Moment hierarchy for the mixed-spin (1/2, 1) Heisenberg model on the three-dimensional Lieb lattice

Spins 1/2 (A sites) and 1 (B sites) sit on the infinite three-dimensional Lieb lattice (a simple cubic lattice with an extra site on every bond). Its 3D cell has four sites (A, B1 to B3), and B1(0,1,0) is B1 shifted by (0,1,0) cells. Each cell's six bonds are equivalent, with J = 1: A–B1, A–B1(0,1,0), A–B2, A–B2(0,0,1), A–B3, A–B3(−1,0,0).
H = Σ J Sᵢ·Sⱼ counts each bond once, with ħ = 1. Bound the ground-state energy per site, e.

Bounds and proved ranges are rounded outwards (lower ends down, upper ends up), and a tiny safety margin can shift even round values. Gaps and percentages come from the printed numbers.

Let c be the mean of ⟨S·S⟩ over the bonds. Then e = 1.5 c. Squares give a first bound. Their four-spin terms cancel by S×S = iS, and an unbonded pair is given its extreme S·S.
Let S be A's spin, and L the sum over B1, B1(0,1,0), B2, B2(0,0,1), B3, B3(−1,0,0). For U = −7S − 0.5 L + iS×L and V = 3.5 + S·L,
  0 ≤ U†·U + V² = 49 + 26S·L + L².
On average S·L = 6c and L² ≤ 42, so 156c ≥ −91.
Multiplying by 0.009615 gives e ≥ −0.87497 + R, with the remainder R = 0.00006 c. Since c ≥ −1, R ≥ −0.00006. So e ≥ −0.8751.

Any state bounds e from above. These repeat a unit along the given cell vectors, perhaps with commuting or disjoint gates on top, so that interval arithmetic can evaluate them on the infinite lattice.
optimized unit | repeated by | e ≤
four unentangled spins | (1,0,0) (0,1,0) (0,0,1) | −0.75 + 10⁻⁶
four spins with 6 commuting gates exp(−iθSᶻSᶻ), one a bond, in local axes | (1,0,0) (0,1,0) (0,0,1) | −0.8647
one 8-site cluster | (1,1,0) (1,0,1) (0,1,1) | −0.8201
one 8-site cluster joined by two 3-site gates | (1,0,0) (0,1,1) (0,1,−1) | −0.8578

The matrix ⟨P†Q⟩ over any list of operators is positive semidefinite in every state. A ground state averaged over symmetries keeps its energy, so entries can be equated under translations and 48 point operations, and many vanish or coincide by spin symmetries and time reversal. Optimizing over the remaining entries, or moments, is a semidefinite program, whose dual certificate is verified in interval arithmetic. Lists are centred on A and B1, with 1 included, and reach is the sum of an operator's sites' distances from the centre, in bonds. For example, with A, B1, B2 as sites 0 to 2, the matrix's real part, summed over components, includes
P \ Q | S₀ | S₁ | S₂ | iS₀×S₁ | iS₀×S₂
S₀ | 3/4 | c | c | −c | −c
S₁ | c | 2 | ⟨S₁·S₂⟩ | c | 0
S₂ | c | ⟨S₁·S₂⟩ | 2 | 0 | c
iS₀×S₁ | −c | c | 0 | 1 − (1/2)c | (1/2)⟨S₁·S₂⟩
iS₀×S₂ | −c | 0 | c | (1/2)⟨S₁·S₂⟩ | 1 − (1/2)c

rung | operators added (how many at each centre) | moments | e ≥ | relative gap to −0.8647 | seconds
1 | Sᵢ to reach 1 (7+3) | 4 | −1.8372 | 112% | <0.1
2 | Sᵢ to reach 5 (139+95) | 89 | −1.8372 | 112% | 0.2
3 | Sᵢ·Sⱼ on bonds to reach 9 (150+114) | 204 | −1.1251 | 30% | 0.7
4 | Sᵢ×Sⱼ on bonds to reach 5 (42+22) | 262 | −0.9665 | 12% | 1
5 | rank-2 SᵢSⱼ on bonds to reach 9 (150+114) | 432 | −0.9665 | 12% | 2
6 | products of spins two steps apart to reach 2 (63+33) | 787 | −0.8697 | 0.58% | 3
7 | three-spin products to reach 5 (84+124) | 1361 | −0.8685 | 0.44% | 5
8 | Sᵢ·Sⱼ on bonds to reach 11 (228+228); Sᵢ×Sⱼ on bonds to reach 9 (150+114); rank-2 SᵢSⱼ on bonds to reach 11 (228+228); products of spins two steps apart to reach 4 (153+123); three-spin products to reach 6 (204+164) | 2770 | −0.8684 | 0.43% | 38
Rank 2 is the symmetric traceless part of the tensor product, and pairs two steps apart get all three products. Three-spin products live on connected triples, as Sᵢ(Sⱼ·Sₖ) and Sᵢ·(Sⱼ×Sₖ). The levels of a six-arm star require 6c ≥ −3.5, but rungs 1, 2, 3, 4 and 5 have −7.349, −7.349, −4.500, −3.866 and −3.866. Rung 6 has −3.479.

Starting from rung 7's −0.8685, each group of operators is either dropped or extended by one shell, and the extensions' gains were used to choose rung 8:
operators | e ≥ if dropped | next reach (how many) | moments | e ≥ if extended
Sᵢ | −0.8704 | 6 (177+201) | 1604 | −0.8685
Sᵢ·Sⱼ on bonds | −0.8687 | 11 (228+228) | 1497 | −0.8685
Sᵢ×Sⱼ on bonds | −0.8741 | 7 (72+72) | 1361 | −0.8685
rank-2 SᵢSⱼ on bonds | −0.8685 | 11 (228+228) | 1763 | −0.8685
products of spins two steps apart | −0.8696 | 4 (153+123) | 1717 | −0.8684
three-spin products | −0.8697 | 6 (204+164) | 1965 | −0.8684
Dropping Sᵢ×Sⱼ on bonds costs most, 0.0056 or 147% of that rung's gap. Adding Sᵢ·Sⱼ on bonds gained 0.7121 at first, but only 0.0002 of that is lost by dropping them now.

Rung 8 raises the −0.8751 worked out above to −0.8684, with a separate certificate that isn't printed. So −0.8684 ≤ e ≤ −0.8647, which is 0.1147 to 0.1184 below the unentangled state's −0.75. Quantum Monte Carlo on 864 sites at temperature 1/20 gives an uncertified −0.8674 ± 0.0002. Minimizing and maximizing a mean under rung 7 and e ≤ −0.8647 bounds it too.
symmetry-averaged mean | rung 8, uncertified | proved range
S·S on A–A(1,0,0) (2 steps) | 0.198 | 0.173 to 0.218
S·S on A–B1(1,0,0) (3 steps) | −0.425 | −0.458 to −0.387
S·S on A–B1(0,−1,0) (3 steps) | −0.425 | −0.472 to −0.370
S·S on A–A(1,1,0) (4 steps) | 0.186 | 0.146 to 0.226
S·S on A–A(2,0,0) (4 steps) | 0.186 | 0.117 to 0.248